Three strictly correlated electrons in a row of two model atoms

On a continuous line, the density ρ is a sum of normalized peaks, with weights 2.25 for exp(−2|x|) and 0.75 for exp(−2|x − 6|). Pairs at distance d repel with w = exp(−d/5)/d. V is the least mean repulsion of any plan, a joint distribution of the three positions with density ρ.

Bounds on the repulsion are rounded outwards (lower ones down, upper ones up), but the terms of a sum to the nearest. Gaps come from the printed numbers.

Let N(x) be the mean number to the left of x. For falling, convex w, Seidl's plan is optimal (Colombo, De Pascale and Di Marino): draw t uniformly from (0, 1), and put the electrons where N(x) = t, t + 1 and t + 2. It keeps the count in every interval as steady as whole numbers allow. Here the electrons' territories meet at x = −0.06 and 0.75.

To bound its energy, cut t into K equal slices. Since w is convex, a pair's mean repulsion in a slice is at least w at its mean distance (Jensen), and at most the chord of w there, drawn across all distances that the positions' ranges allow (w at the least, if they are unbounded). For K = 5, with the chords from unrounded positions:
t | ranges of the positions | mean positions | repulsion ≥ | ≤
0 to 0.2 | −∞ to −0.86, −0.06 to 0.03, 0.75 to 1.56 | −1.36, −0.01, 1.05 | 0.565 + 0.256 + 0.763 ≥ 1.58 | 2.43
0.2 to 0.4 | −0.86 to −0.52, 0.03 to 0.14, 1.56 to 5.54 | −0.670, 0.085, 4.296 | 1.139 + 0.075 + 0.102 ≥ 1.31 | 1.61
0.4 to 0.6 | −0.52 to −0.31, 0.14 to 0.27, 5.54 to 5.97 | −0.409, 0.204, 5.783 | 1.443 + 0.047 + 0.059 ≥ 1.54 | 1.68
0.6 to 0.8 | −0.31 to −0.17, 0.27 to 0.46, 5.97 to 6.31 | −0.24, 0.36, 6.12 | 1.478 + 0.044 + 0.055 ≥ 1.57 | 1.71
0.8 to 1 | −0.17 to −0.06, 0.46 to 0.75, 6.31 to ∞ | −0.113, 0.591, 6.814 | 1.234 + 0.036 + 0.046 ≥ 1.31 | 1.46

Averaging over the slices, with the last upper bound standing for V in gap/V:
K | V ≥ | V ≤ | gap/V | time
1 | 1.20 | no bound | – | <0.01 s
2 | 1.29 | 3.37 | 138% | 0.01 s
5 | 1.462 | 1.778 | 21% | 0.02 s
20 | 1.5018 | 1.5298 | 1.9% | 0.07 s
100 | 1.50552 | 1.50754 | 0.13% | 0.3 s
500 | 1.505805 | 1.505983 | 0.012% | 1 s

The dual certificate is the Kantorovich potential u, whose slope at x is the leftward force from the other electrons when one is at x. With u(−∞) = 0, uncertified and from unrounded positions:
x | ρ | N(x) | the others | u′ | u
−2 | 0.041 | 0.021 | 0.0, 0.8 | 0.36 | 0.56
−1 | 0.30 | 0.152 | 0.0, 1.2 | 1.15 | 1.21
0 | 2.2 | 1.125 | −1.1, 1.1 | 0.0001 | 3.21
1 | 0.30 | 2.098 | −1.2, 0.0 | −1.15 | 1.24
2 | 0.041 | 2.230 | −0.8, 0.0 | −0.36 | 0.58
3 | 0.0074 | 2.248 | −0.8, 0.1 | −0.16 | 0.34
4 | 0.014 | 2.256 | −0.7, 0.1 | −0.09 | 0.22
5 | 0.10 | 2.301 | −0.7, 0.1 | −0.05 | 0.16
6 | 0.75 | 2.625 | −0.3, 0.3 | −0.04 | 0.11
7 | 0.10 | 2.949 | −0.1, 0.7 | −0.03 | 0.08

Moving the peaks, with their shapes fixed (K = 200):
centres | V ≥ | V ≤
0, 3 | 1.72979 | 1.73052
0, 4.5 | 1.57063 | 1.57131
0, 9 | 1.45589 | 1.45668
0, 12 | 1.43925 | 1.44010